A one-dimensional mixture of three Bose gases with contact repulsion

Spinless particles fill an infinite line, with ħ = 1, total density 1 and pair potentials λc δ(x − x′). We bound the ground-state energy per particle, E, at λ = 0.02, 0.1, 1 and 5.

Species | Density | Mass | c with A | c with B | c with C
A (boson) | 0.4 | 1 | 5 | 5 | 4
B (boson) | 0.1 | 1 | 5 | 6 | 6
C (boson) | 0.5 | 1 | 4 | 6 | 8

Bounds on E and e(γ) are rounded outwards (lower ones down, upper ones up). Gaps come from the printed numbers.

A Lieb–Liniger gas of density n, inverse mass μ and coupling g has the energy density μn³e(γ)/2, with γ = g/(μn). Here e rises from γ at weak coupling to π²/3, and is enclosed from its integral equation, at the unrounded γ. The lowest state of any symmetry is bosonic, so this is a lower bound for any set of species that share μ and g. Split H into such pieces, where the μ's of those that hold a species add to at most its 1/mass, and the g's of those that hold a pair to at most its λc. The pieces' energies add to a lower bound.

λ | Piece | n | μ | g | γ | e(γ) ≥ | Energy
0.02 | ABC | 1 | 0.65 | 0.08 | 0.123 | 0.10573 | 0.034362
0.02 | BC | 0.6 | 0.2 | 0.04 | 0.333 | 0.25880 | 0.005590
0.02 | A | 0.4 | 0.35 | 0.02 | 0.143 | 0.12126 | 0.001358
0.02 | C | 0.5 | 0.15 | 0.04 | 0.533 | 0.38625 | 0.003621
So E ≥ 0.04493. Unused coupling: AB 0.02.
0.1 | ABC | 1 | 0.68 | 0.4 | 0.588 | 0.4189 | 0.14243
0.1 | AB | 0.5 | 0.18 | 0.049 | 0.544 | 0.3929 | 0.00442
0.1 | BC | 0.6 | 0.14 | 0.151 | 1.80 | 0.9778 | 0.01478
0.1 | A | 0.4 | 0.14 | 0.051 | 0.911 | 0.5946 | 0.00266
0.1 | C | 0.5 | 0.18 | 0.249 | 2.77 | 1.288 | 0.01449
So E ≥ 0.1787. Unused coupling: AB 0.051, BC 0.049.
1 | ABC | 1 | 0.94 | 4 | 4.26 | 1.635 | 0.7685
1 | BC | 0.6 | 0.06 | 2 | 55.6 | 3.065 | 0.0199
1 | A | 0.4 | 0.06 | 1 | 41.7 | 2.996 | 0.0058
So E ≥ 0.794. Unused coupling: AB 1, CC 2.
5 | ABC | 1 | 1 | 20 | 20.0 | 2.724 | 1.3620
So E ≥ 1.362. Unused coupling: AA 5, AB 5, BB 10, BC 10, CC 20.

From above, a group of species shares one Lieb–Liniger wavefunction, with μ averaged over its particles and g over its pairs. Groups that overlap are independent, and add the mean field λc n n′ for each two of their species.

λ | Group | n | μ | g | γ | e(γ) ≤ | Energy
0.02 | ABC | 1 | 1 | 0.1092 | 0.109 | 0.09467 | 0.047335
So E ≤ 0.04734.
0.1 | ABC | 1 | 1 | 0.546 | 0.546 | 0.3939 | 0.19695
So E ≤ 0.1970.
1 | ABC | 1 | 1 | 5.46 | 5.46 | 1.842 | 0.9210
So E ≤ 0.921.
5 | ABC | 1 | 1 | 27.3 | 27.3 | 2.859 | 1.4295
So E ≤ 1.430.

Method | λ = 0.02 | λ = 0.1 | λ = 1 | λ = 5
E ≥, pieces of one species (0.02 s per λ) | 0.02240 | 0.0815 | 0.243 | 0.296
E ≥, pieces of up to two species (0.06 s) | 0.04082 | 0.1598 | 0.633 | 1.012
E ≥, pieces of up to three species (0.07 s) | 0.04493 | 0.1787 | 0.794 | 1.362
E ≤, all independent | 0.04841 | 0.2116 | 1.544 | 6.797
E ≤, one group | 0.04734 | 0.1970 | 0.921 | 1.430
E ≤, all apart | 0.05559 | 0.2264 | 0.982 | 1.456
E ≤, best grouping | 0.04734 | 0.1970 | 0.921 | 1.430
best gap/upper bound | 5.1% | 9.3% | 14% | 4.8%